The minimal polynomial of an Ising model with Dzyaloshinskii–Moriya terms on an open chain of three sites

Each site has a spin ½ with Pauli matrices X, Y, Z, and a string is a product of these. Without writing a matrix, find the lowest eigenvalue E₀ of
  (a) H = −2Z₁Z₂ − 4Z₂Z₃ + X₁Z₂ − Z₁X₂ + 2X₂Z₃ − 2Z₂X₃
  (b) H = −3Z₁Z₂ − 3Z₂Z₃ + X₁Z₂ − Z₁X₂ + X₂Z₃ − Z₂X₃
  (c) H = −4Z₁Z₂ − 4Z₂Z₃ + X₁Z₂ − Z₁X₂ + X₂Z₃ − Z₂X₃

Bounds are rounded outwards (lower ones down, upper ones up). Percentages come from the rounded numbers as printed, and are rounded up.

(a) In H², only commuting pairs leave cross terms:
  2(−2Z₁Z₂)(−4Z₂Z₃) = 16Z₁Z₃
  2(−2Z₁Z₂)(−2Z₂X₃) = 8Z₁X₃
  2(−4Z₂Z₃)(X₁Z₂) = −8X₁Z₃
  2(X₁Z₂)(−Z₁X₂) = −2Y₁Y₂
  2(X₁Z₂)(−2Z₂X₃) = −4X₁X₃
  2(−Z₁X₂)(2X₂Z₃) = −4Z₁Z₃
  2(2X₂Z₃)(−2Z₂X₃) = −8Y₂Y₃
Multiplying on,
  H² = 30 + 12Z₁Z₃ + 8Z₁X₃ − 8X₁Z₃ − 2Y₁Y₂ − 4X₁X₃ − 8Y₂Y₃
  H³ = −124Z₁Z₂ − 152Z₂Z₃ + 72X₁Z₂ − 8Z₁X₂ + 64X₂Z₃ − 96Z₂X₃ − 40X₂X₃ − 20X₁X₂
  H⁴ = 1256 + 720Z₁Z₃ + 480Z₁X₃ − 480X₁Z₃ − 120Y₁Y₂ − 240X₁X₃ − 480Y₂Y₃

Try H⁴ = a + bH + cH² + dH³. Four of the coefficients require
  Z₁Z₃: 12c = 720
  X₂X₃: −40d = 0
  constant: a + 30c = 1256
  Z₁Z₂: −2b − 124d = 0
The only solution is a = −544, b = 0, c = 60, d = 0, and it fits every string. No lower degree works, so the eigenvalues are exactly the roots of x⁴ − 60x² + 544. The largest x² is 30 + 2√89 ≈ 48.8680, so E₀ = −√(30 + 2√89).

For comparison, take these blocks side by side (unnormalized, with Z = 1 on ↑):
  4|↑⟩ − |↓⟩ on site 1, with ⟨X₁⟩ = −8/17, ⟨Z₁⟩ = 15/17
  7|↑↑⟩ + 2|↑↓⟩ − |↓↑⟩ + |↓↓⟩ on sites 2 and 3, with ⟨X₂⟩ = −2/11, ⟨Z₂⟩ = 51/55, ⟨X₂Z₃⟩ = −18/55, ⟨Z₂X₃⟩ = 6/11, ⟨Z₂Z₃⟩ = 9/11
A term's mean is the product of its parts' means in the blocks. This gives ⟨H⟩ = −2·(15/17)·(51/55) − 4·(9/11) + (−8/17)·(51/55) − (15/17)·(−2/11) + 2·(−18/55) − 2·(6/11) = −1296/187 ≤ −6.9304. So −6.9906 ≤ E₀ ≤ −6.9905, and that state misses at most 0.87% of E₀.

(b) The cross terms are
  2(−3Z₁Z₂)(−3Z₂Z₃) = 18Z₁Z₃
  2(−3Z₁Z₂)(−Z₂X₃) = 6Z₁X₃
  2(−3Z₂Z₃)(X₁Z₂) = −6X₁Z₃
  2(X₁Z₂)(−Z₁X₂) = −2Y₁Y₂
  2(X₁Z₂)(−Z₂X₃) = −2X₁X₃
  2(−Z₁X₂)(X₂Z₃) = −2Z₁Z₃
  2(X₂Z₃)(−Z₂X₃) = −2Y₂Y₃
Multiplying on,
  H² = 22 + 16Z₁Z₃ + 6Z₁X₃ − 6X₁Z₃ − 2Y₁Y₂ − 2X₁X₃ − 2Y₂Y₃
  H³ = −120Z₁Z₂ − 120Z₂Z₃ + 44X₁Z₂ − 8Z₁X₂ + 8X₂Z₃ − 44Z₂X₃ − 12X₂X₃ − 12X₁X₂
  H⁴ = 824 + 704Z₁Z₃ + 264Z₁X₃ − 264X₁Z₃ − 88Y₁Y₂ − 88X₁X₃ − 88Y₂Y₃

Try H⁴ = a + bH + cH² + dH³. Four of the coefficients require
  Z₁Z₃: 16c = 704
  X₂X₃: −12d = 0
  constant: a + 22c = 824
  Z₁Z₂: −3b − 120d = 0
The only solution is a = −144, b = 0, c = 44, d = 0, which fits every string and gives x⁴ − 44x² + 144. The largest x² is 22 + 2√85 ≈ 40.4391, so E₀ = −√(22 + 2√85).

For comparison, take these blocks side by side:
  |↑↓⟩ + 6|↓↓⟩ on sites 1 and 2, with ⟨X₂⟩ = ⟨Z₁X₂⟩ = 0, ⟨Z₂⟩ = −1, ⟨X₁Z₂⟩ = −12/37, ⟨Z₁Z₂⟩ = 35/37
  |↑⟩ − 6|↓⟩ on site 3, with ⟨X₃⟩ = −12/37, ⟨Z₃⟩ = −35/37
This gives ⟨H⟩ = −3·(35/37) − 3·(−1)·(−35/37) − 12/37 − (−1)·(−12/37) = −234/37 ≤ −6.3243. So −6.3592 ≤ E₀ ≤ −6.3591, and that state misses at most 0.55% of E₀.

(c) The cross terms are
  2(−4Z₁Z₂)(−4Z₂Z₃) = 32Z₁Z₃
  2(−4Z₁Z₂)(−Z₂X₃) = 8Z₁X₃
  2(−4Z₂Z₃)(X₁Z₂) = −8X₁Z₃
  2(X₁Z₂)(−Z₁X₂) = −2Y₁Y₂
  2(X₁Z₂)(−Z₂X₃) = −2X₁X₃
  2(−Z₁X₂)(X₂Z₃) = −2Z₁Z₃
  2(X₂Z₃)(−Z₂X₃) = −2Y₂Y₃
Multiplying on,
  H² = 36 + 30Z₁Z₃ + 8Z₁X₃ − 8X₁Z₃ − 2Y₁Y₂ − 2X₁X₃ − 2Y₂Y₃
  H³ = −272Z₁Z₂ − 272Z₂Z₃ + 72X₁Z₂ − 8Z₁X₂ + 8X₂Z₃ − 72Z₂X₃ − 16X₂X₃ − 16X₁X₂
  H⁴ = 2336 + 2160Z₁Z₃ + 576Z₁X₃ − 576X₁Z₃ − 144Y₁Y₂ − 144X₁X₃ − 144Y₂Y₃

Try H⁴ = a + bH + cH² + dH³. Four of the coefficients require
  Z₁Z₃: 30c = 2160
  X₂X₃: −16d = 0
  constant: a + 36c = 2336
  Z₁Z₂: −4b − 272d = 0
The only solution is a = −256, b = 0, c = 72, d = 0, which fits every string and gives x⁴ − 72x² + 256. The largest x² is 36 + 4√65 ≈ 68.2490, so E₀ = −√(36 + 4√65).

For comparison, take the state:
  7|↑↑↑⟩ + |↑↑↓⟩ − |↓↑↑⟩ on sites 1, 2 and 3, with ⟨X₁Z₂⟩ = −14/51, ⟨Z₁X₂⟩ = ⟨X₂Z₃⟩ = 0, ⟨Z₁Z₂⟩ = ⟨Z₂Z₃⟩ = 49/51, ⟨Z₂X₃⟩ = 14/51
This gives ⟨H⟩ = −4·(49/51) − 4·(49/51) − 14/51 − 14/51 = −140/17 ≤ −8.2352. So −8.2613 ≤ E₀ ≤ −8.2612, and that state misses at most 0.32% of E₀.